Density-matrix bounds for H₂CNCl as it twists about C–N, (6e, 6o)

The model geometry is planar Cs, with these bond lengths in Å: C–N 1.27; N–Cl 1.74; C–H1 1.09; C–H2 1.09. Angles: Cl–N–C 114°, H1–C–N 125°, H2–C–N 116°. Dihedral: H1–C–N–Cl 0°. From there the two halves turn rigidly about C–N, until the dihedral H1–C–N–Cl is θ = 0°, 20°, 40°, 55°, 70°, 80° and 90°. At each point H is the Coulomb Hamiltonian of 6 electrons in the 6 natural orbitals of a singlet CASSCF/def2-SVP solution, with 13 inner orbitals kept full. This finite model is defined by its integrals in double precision, and its lower bounds say nothing about the continuum.

Orbitals at 0° (main atomic weights):
1: σ(C–N, C–H1); C 2s 27%, N 2p 24%, H1 1s 23%
2: σ(C–N, C–H1); C 2p 44%, N 2p 30%
3: π(C–N); N 2p 55%, C 2p 44%
4: π*(C–N); C 2p 55%, N 2p 43%
5: σ*(C–N, C–H1); C 2s 35%, H1 1s 20%, N 2p 17%
6: σ*(C–N, C–H1); C 2p 41%, H1 1s 33%

E(θ) is H's lowest singlet eigenvalue, in millihartree (mEh) from −552.688 hartree. The correlation energy will mean its depth below the restricted Hartree–Fock solution of H that is reached from Φ, the closed-shell determinant of these orbitals with most weight in that state. How do the lower bounds hold up along this path, and do MP2 or coupled cluster fall below them?

Energy bounds are rounded outwards (lower ones down, upper ones up), and MP2, CCSD and CCSD(T) energies towards E. The bounds' gaps, and the percentages that follow, come from the printed numbers.

⟨H⟩ is linear in the one- and two-electron density matrices (the moments), so its minimum under conditions that every state obeys is a lower bound, here certified in interval arithmetic. The minimizing moments are called the optimum. With annihilators a, occupations n = a†a and their total N, ⟨B†B⟩ ≥ 0 for any linear combination B of monomials aa (D), a†a† (Q) or a†a (G). For aaa (T1) or a†aa (T2), the three-electron terms cancel in ⟨B†B + BB†⟩ ≥ 0. The moments are spin-invariant, and obey the sum rules ⟨X(N − 6)⟩ = ⟨XS_z⟩ = 0 for X = 1 or a†a.

Full CI gives the trial state Ψ, which is numerically exact, so the gaps below are the lower bounds' own slack.
θ | natural occupations | weight of Φ | correlation energy | E ≤
0° | 1.98 1.98 1.92 0.08 0.02 0.02 | 0.94 | 86.8 | −87.364
20° | 1.98 1.98 1.92 0.08 0.02 0.02 | 0.94 | 87.3 | −80.270
40° | 1.98 1.98 1.91 0.09 0.02 0.02 | 0.94 | 88.7 | −59.372
55° | 1.98 1.98 1.90 0.10 0.02 0.02 | 0.93 | 90.3 | −35.469
70° | 1.98 1.98 1.89 0.11 0.02 0.02 | 0.93 | 92.1 | −6.011
80° | 1.98 1.98 1.88 0.12 0.02 0.02 | 0.92 | 92.4 | 15.332
90° | 1.98 1.98 1.89 0.11 0.02 0.02 | 0.93 | 87.4 | 35.245

Lower bounds, with each gap as a share of the correlation energy:
θ | DQ | DQG | DQG+T1 | DQG+T1+T2
0° | −301 (246%) | −92.73 (6.2%) | −88.566 (1.4%) | −87.528 (0.19%)
20° | −294 (245%) | −85.70 (6.2%) | −81.482 (1.4%) | −80.434 (0.19%)
40° | −271 (239%) | −64.99 (6.3%) | −60.610 (1.4%) | −59.532 (0.18%)
55° | −244 (231%) | −41.34 (6.5%) | −36.740 (1.4%) | −35.626 (0.17%)
70° | −210 (221%) | −12.22 (6.7%) | −7.325 (1.4%) | −6.162 (0.16%)
80° | −185 (217%) | 8.92 (6.9%) | 13.987 (1.5%) | 15.185 (0.16%)
90° | −160.9 (224%) | 29.06 (7.1%) | 33.952 (1.5%) | 35.107 (0.16%)
mean seconds | 0.04 | 0.08 | 0.2 | 1.1

Next is the DQG optimum, uncertified. An eigenvalue is the least value of a condition's mean square over B with coefficients of norm 1 (– if above −10⁻⁵).
θ | DQG gap | largest difference from Ψ's occupations | T1 eigenvalue | T2 eigenvalue | gap closed by T1
0° | 5.366 | 0.0074 | −0.0038 | −0.0058 | 78%
20° | 5.43 | 0.0077 | −0.0039 | −0.0058 | 78%
40° | 5.618 | 0.0085 | −0.0039 | −0.0059 | 78%
55° | 5.871 | 0.0095 | −0.0040 | −0.0061 | 78%
70° | 6.209 | 0.010 | −0.0042 | −0.0065 | 79%
80° | 6.412 | 0.011 | −0.0044 | −0.0067 | 79%
90° | 6.185 | 0.0094 | −0.0045 | −0.0066 | 79%

At 0°, Ψ has the leading weights |222000⟩ 0.944, |220200⟩ 0.031, |121110⟩ 0.0046 (digits are occupations of that point's natural orbitals, in order). The DQG optimum violates T2, for example on orbitals 1, 2 [σ(C–N, C–H1)], 4 [π*(C–N)] and 5, 6 [σ*(C–N, C–H1)]. Take B₁ = a†₄↓a₆↑a₁↑ and B₂ = a†₄↓a₅↑a₂↑ (braces are anticommutators).
rounded mean of | Ψ | DQG
{B₁†, B₁} = n₁↑(1−n₄↓)n₆↑ + (1−n₁↑)n₄↓(1−n₆↑) = n₄↓ − n₁↑n₄↓ + n₁↑n₆↑ − n₄↓n₆↑ | 0.0064 | 0.0080
{B₂†, B₂} = n₂↑(1−n₄↓)n₅↑ + (1−n₂↑)n₄↓(1−n₅↑) | 0.0055 | 0.0028
{B₁†, B₂} = [(1−n₄↓) + n₄↓]a†₁↑a†₆↑a₅↑a₂↑ = a†₁↑a†₆↑a₅↑a₂↑ | 0.0055 | 0.0058
In the last column the cross term's size exceeds the Cauchy–Schwarz limit √(0.0080×0.0028) = 0.0047. For B = B₁ − 2B₂, ⟨B†B + BB†⟩ = 0.0080 + 4×0.0028 − 4×0.0058 = −0.0040, against 0.0064 in Ψ. Alone, this 2×2 block gives E ≥ −92.66, closing 1.3% of the gap.

That optimum also violates T1, for example on orbitals 1 [σ(C–N, C–H1)], 3 [π(C–N)] and 4 [π*(C–N)]. Take B₁ = a₃↑a₁↓a₁↑ and B₂ = a₄↓a₄↑a₃↑.
rounded mean of | Ψ | DQG
{B₁†, B₁} = n₁↑n₁↓n₃↑ + (1−n₁↑)(1−n₁↓)(1−n₃↑) = 1 − n₁↑ − n₁↓ − n₃↑ + n₁↑n₁↓ + n₁↑n₃↑ + n₁↓n₃↑ | 0.9516 | 0.9507
{B₂†, B₂} = n₃↑n₄↑n₄↓ + (1−n₃↑)(1−n₄↑)(1−n₄↓) | 0.0005 | −0.0001
{B₁†, B₂} = [n₃↑ + (1−n₃↑)]a†₁↑a†₁↓a₄↓a₄↑ = a†₁↑a†₁↓a₄↓a₄↑ | −0.0149 | −0.0284
The last column's −0.0001 for B₂ is already impossible, and the cross term makes it worse. For B = B₁ + 21B₂, ⟨B†B + BB†⟩ = 0.9507 − 441×0.0001 − 42×0.0284 = −0.2862, against 0.5463 in Ψ. Alone, this 2×2 block gives E ≥ −92.70, closing 0.6% of the gap.

At 80°, where the DQG gap is largest in mEh, Ψ has the leading weights |222000⟩ 0.920, |220200⟩ 0.055, |121110⟩ 0.0053. The DQG optimum violates T1, for example on orbitals 1, 2 [σ(C–N, C–H1)] and 5, 6 [σ*(C–N, C–H1)]. Take B₁ = a₆↑a₁↓a₁↑ and B₂ = a₅↑a₂↑a₁↓.
rounded mean of | Ψ | DQG
{B₁†, B₁} = n₁↑n₁↓n₆↑ + (1−n₁↑)(1−n₁↓)(1−n₆↑) = 1 − n₁↑ − n₁↓ − n₆↑ + n₁↑n₁↓ + n₁↑n₆↑ + n₁↓n₆↑ | 0.0073 | 0.0087
{B₂†, B₂} = n₁↓n₂↑n₅↑ + (1−n₁↓)(1−n₂↑)(1−n₅↑) | 0.0050 | 0.0029
{B₁†, B₂} = −[n₁↓ + (1−n₁↓)]a†₁↑a†₆↑a₅↑a₂↑ = −a†₁↑a†₆↑a₅↑a₂↑ | 0.0054 | 0.0058
In the last column the cross term's size exceeds the Cauchy–Schwarz limit √(0.0087×0.0029) = 0.0050. For B = B₁ − 2B₂, ⟨B†B + BB†⟩ = 0.0087 + 4×0.0029 − 4×0.0058 = −0.0029, against 0.0057 in Ψ. Alone, this 2×2 block gives E ≥ 9.03, closing 1.7% of the gap.

That optimum also violates T2, for example on orbitals 1 [σ(C–N, C–H1)], 3 [π(C–N)] and 4 [π*(C–N)]. Take B₁ = a†₃↓a₃↑a₁↑ and B₂ = a†₁↓a₄↑a₃↑.
rounded mean of | Ψ | DQG
{B₁†, B₁} = n₁↑n₃↑(1−n₃↓) + (1−n₁↑)(1−n₃↑)n₃↓ = n₃↓ + n₁↑n₃↑ − n₁↑n₃↓ − n₃↑n₃↓ | 0.0032 | 0.0011
{B₂†, B₂} = (1−n₁↓)n₃↑n₄↑ + n₁↓(1−n₃↑)(1−n₄↑) | 0.0010 | 0.0005
{B₁†, B₂} = −[n₃↑ + (1−n₃↑)]a†₁↑a†₁↓a₄↑a₃↓ = −a†₁↑a†₁↓a₄↑a₃↓ | 0.0000 | 0.0014
In the last column the cross term's size exceeds the Cauchy–Schwarz limit √(0.0011×0.0005) = 0.0007. For B = B₁ − B₂, ⟨B†B + BB†⟩ = 0.0011 + 0.0005 − 2×0.0014 = −0.0012, against 0.0042 in Ψ. Alone, this 2×2 block gives E ≥ 8.94, closing 0.3% of the gap.

At 90°, Ψ has the leading weights |222000⟩ 0.929, |220200⟩ 0.047, |121110⟩ 0.0048. The DQG optimum violates T1, for example on orbitals 1, 2 [σ(C–N, C–H1)] and 5, 6 [σ*(C–N, C–H1)]. Take B₁ = a₆↑a₁↓a₁↑ and B₂ = a₅↑a₂↑a₁↓.
rounded mean of | Ψ | DQG
{B₁†, B₁} = n₁↑n₁↓n₆↑ + (1−n₁↑)(1−n₁↓)(1−n₆↑) = 1 − n₁↑ − n₁↓ − n₆↑ + n₁↑n₁↓ + n₁↑n₆↑ + n₁↓n₆↑ | 0.0070 | 0.0089
{B₂†, B₂} = n₁↓n₂↑n₅↑ + (1−n₁↓)(1−n₂↑)(1−n₅↑) | 0.0048 | 0.0024
{B₁†, B₂} = −[n₁↓ + (1−n₁↓)]a†₁↑a†₆↑a₅↑a₂↑ = −a†₁↑a†₆↑a₅↑a₂↑ | 0.0052 | 0.0056
In the last column the cross term's size exceeds the Cauchy–Schwarz limit √(0.0089×0.0024) = 0.0046. For B = B₁ − 2B₂, ⟨B†B + BB†⟩ = 0.0089 + 4×0.0024 − 4×0.0056 = −0.0039, against 0.0054 in Ψ. Alone, this 2×2 block, the better of two tried, gives E ≥ 29.18, closing 1.9% of the gap.

MP2, CCSD (iterated from the CISD amplitudes) and CCSD(T) are floating-point values for the same H, on the restricted Hartree–Fock solution that Φ relaxes to.
θ | HOMO–LUMO gap (hartree) | MP2 | CCSD | CCSD(T)
0° | 0.72 | −68.1 | −86.93 | −87.09
20° | 0.71 | −60.7 | −79.82 | −79.99
40° | 0.68 | −38.7 | −58.88 | −59.08
55° | 0.65 | −13.4 | −34.90 | −35.16
70° | 0.61 | 18.1 | −5.28 | −5.69
80° | 0.59 | 40.6 | 16.27 | 15.65
90° | 0.61 | 58.5 | 36.41 | 35.55
All the values shown lie above the upper bounds, and so above E.

One point's lower bound and another's upper bound enclose E(90°) − E(0°), which the trial energies put at 122.609.
conditions | at least | at most | width over that
DQG | 29.06 − (−87.364) = 116.424 | 35.245 − (−92.73) = 127.975 | 9.4%
DQG+T1 | 33.952 − (−87.364) = 121.316 | 35.245 − (−88.566) = 123.811 | 2.0%
DQG+T1+T2 | 35.107 − (−87.364) = 122.471 | 35.245 − (−87.528) = 122.773 | 0.25%
DQG proves that 0° is the lowest of these points in this orbital space, whereas DQ cannot rule out 20°, 40°, 55°, 70°, 80° or 90°.